Testing the correlations of five spins 3/2

Let Cᵢⱼ = 4⟨Sᵢ·Sⱼ⟩, with ħ = 1. Does any state have these values?
  (a) C₁₂ = 0, C₁₃ = −2.5, C₁₄ = −5, C₁₅ = −11.5, C₂₃ = −0.5, C₂₄ = −10, C₂₅ = 0, C₃₄ = −1.5, C₃₅ = −8, C₄₅ = −2.5
  (b) C₁₂ = 5.8, C₁₃ = 4.3, C₁₄ = −7.3, C₁₅ = −12.3, C₂₃ = 5.3, C₂₄ = −12.3, C₂₅ = −6.3, C₃₄ = −6.8, C₃₅ = −7.8, C₄₅ = 2.3
  (c) C₁₂ = −6.3, C₁₃ = 6.3, C₁₄ = −9, C₁₅ = −1.8, C₂₃ = −10.8, C₂₄ = 6.3, C₂₅ = −0.9, C₃₄ = −6.3, C₃₅ = 0.9, C₄₅ = 1.8
  (d) C₁₂ = −7.8, C₁₃ = −6.3, C₁₄ = 3.3, C₁₅ = −6.3, C₂₃ = 4.5, C₂₄ = −6.3, C₂₅ = 8.1, C₃₄ = −6.3, C₃₅ = 4.5, C₄₅ = −7.8

(a) Each lies in a pair's range, [−15, 9]. The total spin S of a group fixes Σ Sᵢ·Sⱼ over its pairs at [S(S+1) − Σ s(s+1)]/2, and two groups with largest spins a ≥ b have a scalar product of at least −b(a + 1). So sums of C have floors, which the tables test on each group of sites.

For three sites, the sum over all pairs is at least 4·(3/4 − 3·(15/4))/2, at S = 1/2. The sum from each site in turn to the rest, such as C₁₂ + C₁₃, is at least 4·(−3/2)·4.
sites | all pairs ≥ −21 | each site with the rest ≥ −24
1 2 3 | −3 | −2.5, −0.5, −3
1 2 4 | −15 | −5, −10, −15
1 2 5 | −11.5 | −11.5, 0, −11.5
1 3 4 | −9 | −7.5, −4, −6.5
1 3 5 | −22 | −14, −10.5, −19.5
1 4 5 | −19 | −16.5, −7.5, −14
2 3 4 | −12 | −10.5, −2, −11.5
2 3 5 | −8.5 | −0.5, −8.5, −8
2 4 5 | −12.5 | −10, −12.5, −2.5
3 4 5 | −12 | −9.5, −4, −10.5

So no state has them: C₁₃ + C₁₅ + C₃₅ = −2.5 − 11.5 − 8 = −22 is 4.8% beyond its floor.

(b) Each lies in a pair's range, [−15, 9].

sites | all pairs ≥ −21 | each site with the rest ≥ −24
1 2 3 | 15.4 | 10.1, 11.1, 9.6
1 2 4 | −13.8 | −1.5, −6.5, −19.6
1 2 5 | −12.8 | −6.5, −0.5, −18.6
1 3 4 | −9.8 | −3, −2.5, −14.1
1 3 5 | −15.8 | −8, −3.5, −20.1
1 4 5 | −17.3 | −19.6, −5, −10
2 3 4 | −13.8 | −7, −1.5, −19.1
2 3 5 | −8.8 | −1, −2.5, −14.1
2 4 5 | −16.3 | −18.6, −10, −4
3 4 5 | −12.3 | −14.6, −4.5, −5.5

For four sites, the sum over all pairs is at least 4·(0 − 4·(15/4))/2, at S = 0. The sum from each site in turn to the rest, such as C₁₂ + C₁₃ + C₁₄, is at least 4·(−3/2)·(11/2). The three ways of splitting them into two pairs give sums such as C₁₃ + C₁₄ + C₂₃ + C₂₄, of at least 4·(−3)·4.
sites | all pairs ≥ −30 | each site with the rest ≥ −33 | two against two ≥ −48
1 2 3 4 | −11 | 2.8, −1.2, 2.8, −26.4 | −10, −3, −9
1 2 3 5 | −11 | −2.2, 4.8, 1.8, −26.4 | −9, −9, −4
1 2 4 5 | −30.1 | −13.8, −12.8, −17.3, −16.3 | −38.2, −16.5, −5.5
1 3 4 5 | −27.6 | −15.3, −10.3, −11.8, −17.8 | −34.2, −12.5, −8.5
2 3 4 5 | −25.6 | −13.3, −9.3, −16.8, −11.8 | −33.2, −5.5, −12.5

So no state has them: C₁₂ + C₁₄ + C₁₅ + C₂₄ + C₂₅ + C₄₅ = 5.8 − 7.3 − 12.3 − 12.3 − 6.3 + 2.3 = −30.1 is 0.33% beyond its floor.

(c) Each lies in a pair's range, [−15, 9].

sites | all pairs ≥ −21 | each site with the rest ≥ −24
1 2 3 | −10.8 | 0, −17.1, −4.5
1 2 4 | −9 | −15.3, 0, −2.7
1 2 5 | −9 | −8.1, −7.2, −2.7
1 3 4 | −9 | −2.7, 0, −15.3
1 3 5 | 5.4 | 4.5, 7.2, −0.9
1 4 5 | −9 | −10.8, −7.2, 0
2 3 4 | −10.8 | −4.5, −17.1, 0
2 3 5 | −10.8 | −11.7, −9.9, 0
2 4 5 | 7.2 | 5.4, 8.1, 0.9
3 4 5 | −3.6 | −5.4, −4.5, 2.7

sites | all pairs ≥ −30 | each site with the rest ≥ −33 | two against two ≥ −48
1 2 3 4 | −19.8 | −9, −10.8, −10.8, −9 | −7.2, −32.4, 0
1 2 3 5 | −12.6 | −1.8, −18, −3.6, −1.8 | −7.2, −18, 0
1 2 4 5 | −9.9 | −17.1, −0.9, −0.9, −0.9 | −5.4, 0, −14.4
1 3 4 5 | −8.1 | −4.5, 0.9, −13.5, 0.9 | −16.2, 0, 0
2 3 4 5 | −9 | −5.4, −16.2, 1.8, 1.8 | 0, −16.2, −1.8

For five sites, the sum over all pairs is at least 4·(3/4 − 5·(15/4))/2, at S = 1/2. The sum from each site in turn to the rest, such as C₁₂ + C₁₃ + C₁₄ + C₁₅, is at least 4·(−3/2)·7.
sites | all pairs ≥ −36 | each site with the rest ≥ −42
1 2 3 4 5 | −19.8 | −10.8, −11.7, −9.9, −7.2, 0

All pass, which alone proves nothing. They belong to the mixture of 40% ↑₁↓₂↑₃↓₄↑₅, 30% (2,3)↓₁↑₄↑₅ and 30% ↓₁↑₂↓₃↑₄↑₅, where (i,j) is a singlet and an arrow a fully polarized spin.

(d) Each lies in a pair's range, [−15, 9].

sites | all pairs ≥ −21 | each site with the rest ≥ −24
1 2 3 | −9.6 | −14.1, −3.3, −1.8
1 2 4 | −10.8 | −4.5, −14.1, −3
1 2 5 | −6 | −14.1, 0.3, 1.8
1 3 4 | −9.3 | −3, −12.6, −3
1 3 5 | −8.1 | −12.6, −1.8, −1.8
1 4 5 | −10.8 | −3, −4.5, −14.1
2 3 4 | −8.1 | −1.8, −1.8, −12.6
2 3 5 | 17.1 | 12.6, 9, 12.6
2 4 5 | −6 | 1.8, −14.1, 0.3
3 4 5 | −9.6 | −1.8, −14.1, −3.3

sites | all pairs ≥ −30 | each site with the rest ≥ −33 | two against two ≥ −48
1 2 3 4 | −18.9 | −10.8, −9.6, −8.1, −9.3 | −4.8, −6.3, −26.7
1 2 3 5 | −3.3 | −20.4, 4.8, 2.7, 6.3 | 0, −5.1, −1.5
1 2 4 5 | −16.8 | −10.8, −6, −10.8, −6 | −1.2, −28.2, −4.2
1 3 4 5 | −18.9 | −9.3, −8.1, −10.8, −9.6 | −4.8, −26.7, −6.3
2 3 4 5 | −3.3 | 6.3, 2.7, −20.4, 4.8 | 0, −1.5, −5.1

sites | all pairs ≥ −36 | each site with the rest ≥ −42
1 2 3 4 5 | −20.4 | −17.1, −1.5, −3.6, −17.1, −1.5

All pass. They belong to the mixture of 70% ↓₁↑₂↑₃↓₄↑₅, 20% (1,4)↑₂↓₃↑₅ and 10% (1,2)(4,5)↑₃.